Testing six moments of one boson mode

The a are boson annihilation operators. Does any state have these means?
  (a) ⟨a⟩ = −0.5, ⟨a²⟩ = −0.8, ⟨a†a⟩ = 2.4, ⟨a†a²⟩ = −1, ⟨a†a³⟩ = −0.6, ⟨a†²a²⟩ = 4
  (b) ⟨a⟩ = −0.5, ⟨a²⟩ = −1, ⟨a†a⟩ = 2.3, ⟨a†a²⟩ = −1, ⟨a†a³⟩ = −0.6, ⟨a†²a²⟩ = 4
  (c) ⟨a⟩ = −0.8, ⟨a²⟩ = 0, ⟨a†a⟩ = 2.2, ⟨a†a²⟩ = −0.6, ⟨a†a³⟩ = 0.7, ⟨a†²a²⟩ = 3.7
  (d) ⟨a⟩ = −0.3, ⟨a²⟩ = −0.4, ⟨a†a⟩ = 1.7, ⟨a†a²⟩ = −0.3, ⟨a†a³⟩ = 0.1, ⟨a†²a²⟩ = 1.6

(a) For A = x₁ + x₂·a + x₃·a†a + x₄·a² with real x, every state has ⟨A†A⟩ = xᵀMx ≥ 0. Here Mᵢⱼ is the real part of ⟨Oᵢ†Oⱼ⟩, for the operators O in A. The given means are real, so the adjoint of each operator has the same mean:
  M₁₁ = 1; M₁₂ = ⟨a⟩; M₁₃ = ⟨a†a⟩; M₁₄ = ⟨a²⟩
  M₂₂ = ⟨a†a⟩; M₂₃ = ⟨a†a²⟩; M₂₄ = ⟨a†a²⟩
  M₃₃ = ⟨a†a⟩ + ⟨a†²a²⟩; M₃₄ = ⟨a†a³⟩
  M₄₄ = ⟨a†²a²⟩
With the given numbers, M = [[1, −0.5, 2.4, −0.8], [−0.5, 2.4, −1, −1], [2.4, −1, 6.4, −0.6], [−0.8, −1, −0.6, 4]]. No principal 2 × 2 minor is negative. Completing squares,
  10xᵀMx = (1/10)(10x₁ − 5x₂ + 24x₃ − 8x₄)² + (1/40)(5x₂ + 16x₃ + 33x₄)² + (1/408)(−145x₂ + 51x₄)² − (3127/102)x₂².

The squared forms are independent, so a negative coefficient makes xᵀMx negative for some x, and no state has these means. For example, A = 6 + a + a² − 2a†a demands 36 + 12⟨a⟩ + 12⟨a²⟩ − 19⟨a†a⟩ − 2⟨a†a²⟩ − 4⟨a†a³⟩ + 5⟨a†²a²⟩ ≥ 0, but 36 + 12·(−0.5) + 12·(−0.8) − 19·2.4 − 2·(−1) − 4·(−0.6) + 5·4 = −0.8.

(b) With the given numbers, M = [[1, −0.5, 2.3, −1], [−0.5, 2.3, −1, −1], [2.3, −1, 6.3, −0.6], [−1, −1, −0.6, 4]]. Completing squares,
  10xᵀMx = (1/10)(10x₁ − 5x₂ + 23x₃ − 10x₄)² + (1/30)(−15x₂ + 17x₃ + 30x₄)² + (1/105)(150x₂ + 7x₃)² − (1409/7)x₂².

No state has these means: A = 4 + a + a² − a†a demands 16 + 8⟨a⟩ + 8⟨a²⟩ − 6⟨a†a⟩ − 2⟨a†a³⟩ + 2⟨a†²a²⟩ ≥ 0, but 16 + 8·(−0.5) + 8·(−1) − 6·2.3 − 2·(−0.6) + 2·4 = −0.6.

(c) With the given numbers, M = [[1, −0.8, 2.2, 0], [−0.8, 2.2, −0.6, −0.6], [2.2, −0.6, 5.9, 0.7], [0, −0.6, 0.7, 3.7]]. Completing squares,
  10xᵀMx = (2/5)(5x₁ − 4x₂ + 11x₃)² + (1/37)(−6x₂ + 7x₃ + 37x₄)² + (4/79365)(589x₂ + 429x₃)² − (1226/429)x₂².

No state has these means: A = 6 + 2a + a² − 2a†a demands 36 + 24⟨a⟩ + 12⟨a²⟩ − 16⟨a†a⟩ − 4⟨a†a²⟩ − 4⟨a†a³⟩ + 5⟨a†²a²⟩ ≥ 0, but 36 + 24·(−0.8) − 16·2.2 − 4·(−0.6) − 4·0.7 + 5·3.7 = −0.3.

(d) With the given numbers, M = [[1, −0.3, 1.7, −0.4], [−0.3, 1.7, −0.3, −0.3], [1.7, −0.3, 3.3, 0.1], [−0.4, −0.3, 0.1, 1.6]]. Completing squares,
  10xᵀMx = (1/10)(10x₁ − 3x₂ + 17x₃ − 4x₄)² + (7/230)(23x₂ + 3x₃ − 6x₄)² + (8/253)(11x₃ + 24x₄)² − (54/11)x₄².

No state has these means: A = 4 + a + a² − 2a†a demands 16 + 8⟨a⟩ + 8⟨a²⟩ − 11⟨a†a⟩ − 2⟨a†a²⟩ − 4⟨a†a³⟩ + 5⟨a†²a²⟩ ≥ 0, but 16 + 8·(−0.3) + 8·(−0.4) − 11·1.7 − 2·(−0.3) − 4·0.1 + 5·1.6 = −0.1.